Lehmann's bounds on three ³Σ⁺ levels of LiHe₃⁷⁺ (line, R = 1 bohr)

Two electrons move in the continuum around fixed nuclei: He(1), Li, He(2) and He(3) lie on a line in that order, with spacing R, where R = 1. In atomic units Ĥ = h₁ + h₂ + 1/r₁₂, with h = −∇²/2 − 2/r_He(1) − 3/r_Li − 2/r_He(2) − 2/r_He(3). Energies omit the nuclear repulsion, 4/1 + 2·6/1 + 4/2 + 6/2 + 4/3 ≈ 22.333. The point group is C∞v, of whose rotations about the z axis only multiples of 45° are used to sort the states. In the sector ³Σ⁺ (totally symmetric), the levels are E₀ ≤ E₁ ≤ …, with each multiplet counted once. Enclose the lowest few together.

Energy bounds are rounded outwards (lower ones and ρ down, upper ones up), and certified gaps are rounded up. Heights above E₀ and their percentages come from the printed bounds.

The states of h below −1.9 are counted by the eigenvalues above 1 of its Birman–Schwinger kernel. Expanding that in 2024 Sturmians, with a bound on the rest, shows that eigenvalue number 29 is at most 0.977, so there are only 28: 10×σ + 5×π + 3×δ + φ. Gaussian orbitals |i⟩ approximate those, and 2×π + 3×σ more allow for correlation. Bounds on their residuals prove h ≥ Σ eᵢ|i⟩⟨i| − 1.9(1 − P), where P projects on all 35. These are the main ones used below, with their radius about the centre of charge, their mean inverse distance from each kind of centre (which shows where they sit) and their e:

orbital | √⟨r²⟩ | ⟨1/r_He(1)⟩ | ⟨1/r_Li⟩ | ⟨1/r_He(2)⟩ | ⟨1/r_He(3)⟩ | e
1σ | 0.708 | 0.99 | 2.88 | 1.15 | 0.54 | −9.605
2σ | 1.06 | 0.73 | 1.07 | 1.97 | 1.14 | −7.395
3σ | 1.49 | 1.75 | 1.08 | 0.74 | 0.86 | −5.995
4σ | 1.56 | 0.77 | 1.00 | 1.19 | 1.56 | −5.021
5σ | 1.6 | 0.63 | 0.80 | 0.83 | 0.51 | −3.947
6σ | 2.2 | 0.65 | 0.56 | 0.55 | 0.60 | −3.012
7σ | 2.4 | 0.66 | 0.65 | 0.57 | 0.54 | −2.889

Without repulsion a configuration has its bare energy, the sum of its e. A state with an electron outside P is only known to lie above −9.605 − 1.9 = −11.505, a ceiling on every bound from these orbitals. Bazley's projection restores part of the repulsion: by Cauchy–Schwarz, 1/r₁₂ is at least the operator that is (Q r₁₂ Q)⁻¹ on a set Q of configurations and 0 elsewhere, so that replacement lowers every level.

Alone in Q, a configuration is lifted by 1/⟨r₁₂⟩, which is less than its true ⟨1/r₁₂⟩, while the others stay at their bare energies. The lowest few are:

sector | configuration | bare | ⟨r₁₂⟩ | bare + 1/⟨r₁₂⟩ | ⟨1/r₁₂⟩
³Σ⁺ | 1σ 2σ | −9.605 − 7.395 = −17.000 | 1.410 | −16.29 | 0.821
³Σ⁺ | 1σ 3σ | −9.605 − 5.995 = −15.600 | 1.440 | −14.91 | 0.815
³Σ⁺ | 1σ 4σ | −9.605 − 5.021 = −14.626 | 1.709 | −14.04 | 0.718
³Σ⁺ | 1σ 5σ | −9.605 − 3.947 = −13.552 | 1.642 | −12.94 | 0.706
³Σ⁺ | 2σ 3σ | −7.395 − 5.995 = −13.390 | 2.053 | −12.90 | 0.606
³Σ⁺ | 1σ 6σ | −9.605 − 3.012 = −12.617 | 2.144 | −12.15 | 0.541
³Σ⁺ | 1σ 7σ | −9.605 − 2.889 = −12.494 | 2.291 | −12.06 | 0.562

That projection supplies a ρ ≤ Eₙ. Take the lowest n Ritz functions ψ of K correlated Gaussians, with upper bounds λ and residuals r = (Ĥ − λ)ψ. If their matrix of (Ĥ − x)(Ĥ − ρ) has k negative eigenvalues, then at least k levels lie between x and ρ, so Eₙ₋ₖ > x. That is Lehmann's bound. Even with half its kinetic energy, h is certified to stay above −15.8. So with T the electrons' kinetic energy and any s > 0, Ĥ + c ≥ (T + s)/2 for c = 31.6 + s/2. Dividing the product by Ĥ + c gives a weighted bound, in which (ρ + c)μ takes the place of ‖r‖² when x is near λ, for a certified μ ≥ 2⟨r|(T + s)⁻¹|r⟩. For comparison, "one by one" estimates the gap from applying that to single functions from the top down, each taking as its ρ the better of the result for the level above and Bazley's bound on it.

³Σ⁺ has 13·12/2 (σ⊗σ) + 7·6/2 (π⊗π) + 3·2/2 (δ⊗δ) = 102 configurations. With Q made from the lowest orbitals:

orbitals | size of Q | E₀ ≥ | E₁ ≥ | E₂ ≥ | E₃ ≥
2 | 1 | −16.291 | −15.600 | −14.626 | −13.552
3 | 3 | −16.265 | −14.894 | −14.626 | −13.552
4 | 6 | −16.245 | −14.874 | −13.990 | −13.552
7 | 10 | −16.244 | −14.873 | −13.989 | −12.939
12 | 16 | −16.241 | −14.869 | −13.988 | −12.936
18 | 34 | −16.235 | −14.853 | −13.969 | −12.926
28 | 58 | −16.233 | −14.849 | −13.964 | −12.912
31 | 73 | −16.229 | −14.847 | −13.957 | −12.902
35 | 102 | −16.222 | −14.837 | −13.937 | −12.892

Take n = 3, ρ = −12.892, s = 10 and c = 36.6. In brackets is each Ritz value's gap to its weighted lower bound, with both rounded outwards:

K | λ₀ | λ₁ | λ₂ | seconds
12 | −16.021 (5.024) | −14.626 (3.176) | −13.640 (3.728) | 0.3
24 | −16.145 (0.946) | −14.749 (2.093) | −13.814 (2.192) | 1.0
48 | −16.191 (0.172) | −14.790 (0.370) | −13.883 (0.857) | 3.1
96 | −16.201 (0.031) | −14.803 (0.069) | −13.900 (0.158) | 7.7
192 | −16.2028 (0.0042) | −14.8055 (0.0088) | −13.903 (0.025) | 25
384 | −16.20305 (0.00046) | −14.8058 (0.0012) | −13.9040 (0.0028) | 100

At K = 384, the certified gaps compare with the estimates from the matrix's diagonal alone:

level | ‖r‖²/(ρ − λ) | unweighted gap | μ(ρ + c)/(ρ − λ) | weighted gap | one by one
E₀ | 0.903/3.31105 ≈ 0.27 | 0.28 | 6.17×10⁻⁵·23.708/3.31105 ≈ 0.00044 | 0.00046 | 0.00096
E₁ | 0.923/1.9138 ≈ 0.48 | 0.50 | 8.76×10⁻⁵·23.708/1.9138 ≈ 0.0011 | 0.0012 | 0.0022
E₂ | 1.12/1.0120 ≈ 1.1 | 1.1 | 0.000115·23.708/1.0120 ≈ 0.0027 | 0.0028 | 0.0027

level | leading configurations (uncertified) | best enclosure | height above E₀
E₀ | 1σ 2σ 98% | [−16.20351, −16.20305] | —
E₁ | 1σ 3σ 97% | [−14.8070, −14.8058] | [1.39605, 1.39771] (±0.059%)
E₂ | 1σ 4σ 97% | [−13.9068, −13.9040] | [2.29625, 2.29951] (±0.071%)